Checking a proposed bound for a cluster–Ising model on a strip of three triangles

Each site has a spin ½ with Pauli matrices X, Y, Z, and a string is a product of these. A bound on the lowest eigenvalue E₀ is claimed by adding the numbered lines. Is the proof sound, and is the claim true?
  (a) H = −4X₁Z₂Z₃ − 4Z₁X₂Z₃Z₄ − 2Z₁Z₂X₃Z₄Z₅ − 4Z₂Z₃X₄Z₅ − 4Z₃Z₄X₅ − 2Y₁Y₂ − 2Y₁Y₃ − Y₂Y₃ − Y₂Y₄ − Y₃Y₄ − 2Y₃Y₅ − 2Y₄Y₅
    (1) −2Y₁Y₂ − 4Z₂Z₃X₄Z₅ ≥ −2√5, as these anticommute
    (2) −4X₁Z₂Z₃ − 4Z₁X₂Z₃Z₄ − 2Y₃Y₅ ≥ −6, as these anticommute
    (3) −2Y₁Y₃ − 4Z₃Z₄X₅ ≥ −2√5, as these anticommute
    (4) −Y₂Y₃ ≥ −1
    (5) −2Y₄Y₅ ≥ −2
    (6) −Y₂Y₄ ≥ −1
    (7) −Y₃Y₄ ≥ −1
    (8) −2Z₁Z₂X₃Z₄Z₅ ≥ −2
    Claim: E₀ ≥ −13 − 4√5
  (b) H = −4X₁Z₂Z₃ − 3Z₁X₂Z₃Z₄ − 3Z₁Z₂X₃Z₄Z₅ − 3Z₂Z₃X₄Z₅ − 4Z₃Z₄X₅ − Y₁Y₂ − Y₁Y₃ − 2Y₂Y₃ − Y₂Y₄ − 2Y₃Y₄ − Y₃Y₅ − Y₄Y₅
    (1) −Y₁Y₂ ≥ −1
    (2) −4X₁Z₂Z₃ − 2Y₃Y₄ ≥ −2√5, as these anticommute
    (3) −Y₁Y₃ − 3Z₂Z₃X₄Z₅ ≥ −√10, as these anticommute
    (4) −Y₂Y₃ − 4Z₃Z₄X₅ ≥ −√17, as these anticommute
    (5) −3Z₁X₂Z₃Z₄ − Y₃Y₅ ≥ −√10, as these anticommute
    (6) −Y₂Y₄ ≥ −1
    (7) −3Z₁Z₂X₃Z₄Z₅ ≥ −3
    (8) −Y₄Y₅ ≥ −1
    Claim: E₀ ≥ −6 − 2√5 − 2√10 − √17

Proved bounds are rounded outwards (lower ones down, upper ones up). Percentages come from the rounded numbers as printed.

(a) Line by line:
(1) (−2Y₁Y₂ − 4Z₂Z₃X₄Z₅)² = 20, so the minimum is −2√5.
(2) X₁Z₂Z₃ and Z₁X₂Z₃Z₄ commute, and leave the cross term 2(−4X₁Z₂Z₃)(−4Z₁X₂Z₃Z₄) = 32Y₁Y₂Z₄. The square is 36 + 32Y₁Y₂Z₄, so the minimum is −2√17, not −6.
(3) (−2Y₁Y₃ − 4Z₃Z₄X₅)² = 20, so the minimum is −2√5.
(4) (−Y₂Y₃)² = 1, so the minimum is −1.
(5) (−2Y₄Y₅)² = 4, so the minimum is −2.
(6) (−Y₂Y₄)² = 1, so the minimum is −1.
(7) (−Y₃Y₄)² = 1, so the minimum is −1.
(8) (−2Z₁Z₂X₃Z₄Z₅)² = 4, so the minimum is −2.
The left sides add up to H. With line (2) corrected, the argument proves only E₀ ≥ −2√5 − 2√17 − 2√5 − 1 − 2 − 1 − 1 − 2 = −7 − 4√5 − 2√17 ≥ −24.1905, against the claimed −13 − 4√5 ≈ −21.9443.

For an upper bound, start from the state with Y₁Y₂ = X₁Z₂Z₃ = Y₁Y₃ = Z₁Z₂X₃Z₄Z₅ = Y₄Y₅ = 1. With c = cos θ and s = sin θ, U = exp(iθG/2) has U†PU = cP + i·sPG if P anticommutes with G. Apply U in turn for
  G = Z₁X₂Z₃X₄Y₅, c₁ = 3/5, s₁ = −4/5
  G = Y₁X₃Z₄X₅, c₂ = 3/5, s₂ = −4/5
  G = Y₁X₂Z₃X₄Z₅, c₃ = 3/5, s₃ = −4/5
  G = X₁Z₂X₃Y₄, c₄ = 4/5, s₄ = 3/5
Only products of the fixed strings have nonzero means in the starting state, so ⟨X₁Z₂Z₃⟩ = c₄ = 4/5, ⟨Z₁X₂Z₃Z₄⟩ = −s₁ = 4/5, ⟨Z₁Z₂X₃Z₄Z₅⟩ = 1, ⟨Z₂Z₃X₄Z₅⟩ = −s₃ = 4/5, ⟨Z₃Z₄X₅⟩ = −s₂ = 4/5, ⟨Y₁Y₂⟩ = c₃ = 3/5, ⟨Y₁Y₃⟩ = c₂c₃ = 9/25, ⟨Y₂Y₃⟩ = c₂ = 3/5, ⟨Y₂Y₄⟩ = c₂s₄ = 9/25, ⟨Y₃Y₄⟩ = s₄ = 3/5, ⟨Y₃Y₅⟩ = c₁s₄ = 9/25, ⟨Y₄Y₅⟩ = c₁ = 3/5. This gives ⟨H⟩ = −4·(4/5) − 4·(4/5) − 2 − 4·(4/5) − 4·(4/5) − 2·(3/5) − 2·(9/25) − 3/5 − 9/25 − 3/5 − 2·(9/25) − 2·(3/5) = −101/5 = −20.2. That does not contradict the claim.

On any set of mutually anticommuting strings P, Σ⟨P⟩² ≤ 1, because the operator Σ⟨P⟩P has the mean Σ⟨P⟩² and squares to that same number. These inequalities can be added with weights. The weighted sets
  1 × {X₁Z₂Z₃, Y₂Y₄}
  3 × {X₁Z₂Z₃, Y₃Y₄}
  3 × {Z₃Z₄X₅, Y₁Y₃}
  3 × {Z₃Z₄X₅, Y₂Y₃}
  1 × {Z₃Z₄X₅, Y₂Y₄}
  5 × {Z₂Z₃X₄Z₅, Y₁Y₂}
  2 × {Z₂Z₃X₄Z₅, Y₁Y₃}
  3 × {Z₁Z₂X₃Z₄Z₅}
  3 × {X₁Z₂Z₃, Y₃Y₅}
  2 × {Z₁X₂Z₃Z₄, Y₃Y₅}
  5 × {Z₁X₂Z₃Z₄, Y₄Y₅}
add up to 7⟨X₁Z₂Z₃⟩² + 7⟨Z₁X₂Z₃Z₄⟩² + 3⟨Z₁Z₂X₃Z₄Z₅⟩² + 7⟨Z₂Z₃X₄Z₅⟩² + 7⟨Z₃Z₄X₅⟩² + 5⟨Y₁Y₂⟩² + 5⟨Y₁Y₃⟩² + 3⟨Y₂Y₃⟩² + 2⟨Y₂Y₄⟩² + 3⟨Y₃Y₄⟩² + 5⟨Y₃Y₅⟩² + 5⟨Y₄Y₅⟩² ≤ 31. By Cauchy–Schwarz, with each squared coupling divided by its coefficient in that sum,
  ⟨H⟩² ≤ 31·(16/7 + 16/7 + 4/3 + 16/7 + 16/7 + 4/5 + 4/5 + 1/3 + 1/2 + 1/3 + 4/5 + 4/5) = 32209/70,
so E₀ ≥ −21.4507. The claim is true, though its proof was not sound.

Hence −21.4507 ≤ E₀ ≤ −20.2, a gap of 6.2% of the trial energy's depth below the spectrum's mean (at 0). Numerically (uncertified) E₀ ≈ −20.4423, so the lower bound has 81% of the slack.

(b) Line by line:
(1) (−Y₁Y₂)² = 1, so the minimum is −1.
(2) (−4X₁Z₂Z₃ − 2Y₃Y₄)² = 20, so the minimum is −2√5.
(3) (−Y₁Y₃ − 3Z₂Z₃X₄Z₅)² = 10, so the minimum is −√10.
(4) (−Y₂Y₃ − 4Z₃Z₄X₅)² = 17, so the minimum is −√17.
(5) (−3Z₁X₂Z₃Z₄ − Y₃Y₅)² = 10, so the minimum is −√10.
(6) (−Y₂Y₄)² = 1, so the minimum is −1.
(7) (−3Z₁Z₂X₃Z₄Z₅)² = 9, so the minimum is −3.
(8) (−Y₄Y₅)² = 1, so the minimum is −1.
The left sides add up to H − (−Y₂Y₃), not to H. With the missing term bounded by its size, the argument proves only E₀ ≥ −1 − 2√5 − √10 − √17 − √10 − 1 − 3 − 1 − 1 = −7 − 2√5 − 2√10 − √17 ≥ −21.9198, against the claimed −6 − 2√5 − 2√10 − √17 ≈ −20.9198.

For an upper bound, start from the state with Y₁Y₂ = Y₃Y₄ = Z₃Z₄X₅ = Z₁Z₂X₃Z₄Z₅ = Y₄Y₅ = 1. Apply U in turn for
  G = X₁Z₂X₃Y₄, c₁ = 3/5, s₁ = −4/5
  G = Y₁X₂Z₃X₄Z₅, c₂ = 3/5, s₂ = −4/5
  G = Z₁X₂Z₃X₄Y₅, c₃ = 3/5, s₃ = −4/5
  G = Y₂X₃Z₄X₅, c₄ = 4/5, s₄ = 3/5
Then ⟨X₁Z₂Z₃⟩ = −s₁ = 4/5, ⟨Z₁X₂Z₃Z₄⟩ = −s₃ = 4/5, ⟨Z₁Z₂X₃Z₄Z₅⟩ = 1, ⟨Z₂Z₃X₄Z₅⟩ = −s₂ = 4/5, ⟨Z₃Z₄X₅⟩ = c₄ = 4/5, ⟨Y₁Y₂⟩ = c₂ = 3/5, ⟨Y₁Y₃⟩ = c₂s₄ = 9/25, ⟨Y₂Y₃⟩ = s₄ = 3/5, ⟨Y₂Y₄⟩ = c₁s₄ = 9/25, ⟨Y₃Y₄⟩ = c₁ = 3/5, ⟨Y₃Y₅⟩ = c₁c₃ = 9/25, ⟨Y₄Y₅⟩ = c₃ = 3/5. This gives ⟨H⟩ = −4·(4/5) − 3·(4/5) − 3 − 3·(4/5) − 4·(4/5) − 3/5 − 9/25 − 2·(3/5) − 9/25 − 2·(3/5) − 9/25 − 3/5 = −18.88. That does not contradict the claim.

The weighted sets
  1 × {X₁Z₂Z₃, Y₂Y₄}
  4 × {X₁Z₂Z₃, Y₃Y₄}
  4 × {Z₃Z₄X₅, Y₂Y₃}
  1 × {Z₃Z₄X₅, Y₂Y₄}
  2 × {Z₂Z₃X₄Z₅, Y₁Y₂}
  2 × {Z₂Z₃X₄Z₅, Y₁Y₃}
  3 × {Z₁Z₂X₃Z₄Z₅}
  2 × {Z₁X₂Z₃Z₄, Y₃Y₅}
  2 × {Z₁X₂Z₃Z₄, Y₄Y₅}
add up to 5⟨X₁Z₂Z₃⟩² + 4⟨Z₁X₂Z₃Z₄⟩² + 3⟨Z₁Z₂X₃Z₄Z₅⟩² + 4⟨Z₂Z₃X₄Z₅⟩² + 5⟨Z₃Z₄X₅⟩² + 2⟨Y₁Y₂⟩² + 2⟨Y₁Y₃⟩² + 4⟨Y₂Y₃⟩² + 2⟨Y₂Y₄⟩² + 4⟨Y₃Y₄⟩² + 2⟨Y₃Y₅⟩² + 2⟨Y₄Y₅⟩² ≤ 21. By Cauchy–Schwarz,
  ⟨H⟩² ≤ 21·(16/5 + 9/4 + 9/3 + 9/4 + 16/5 + 1/2 + 1/2 + 4/4 + 1/2 + 4/4 + 1/2 + 1/2) = 1932/5,
so E₀ ≥ −19.6571. The claim is true, though its proof was not sound.

Hence −19.6571 ≤ E₀ ≤ −18.88, a gap of 4.1% of the trial energy's depth below the spectrum's mean (at 0). Numerically E₀ ≈ −19.0463, so the lower bound has 79% of the slack.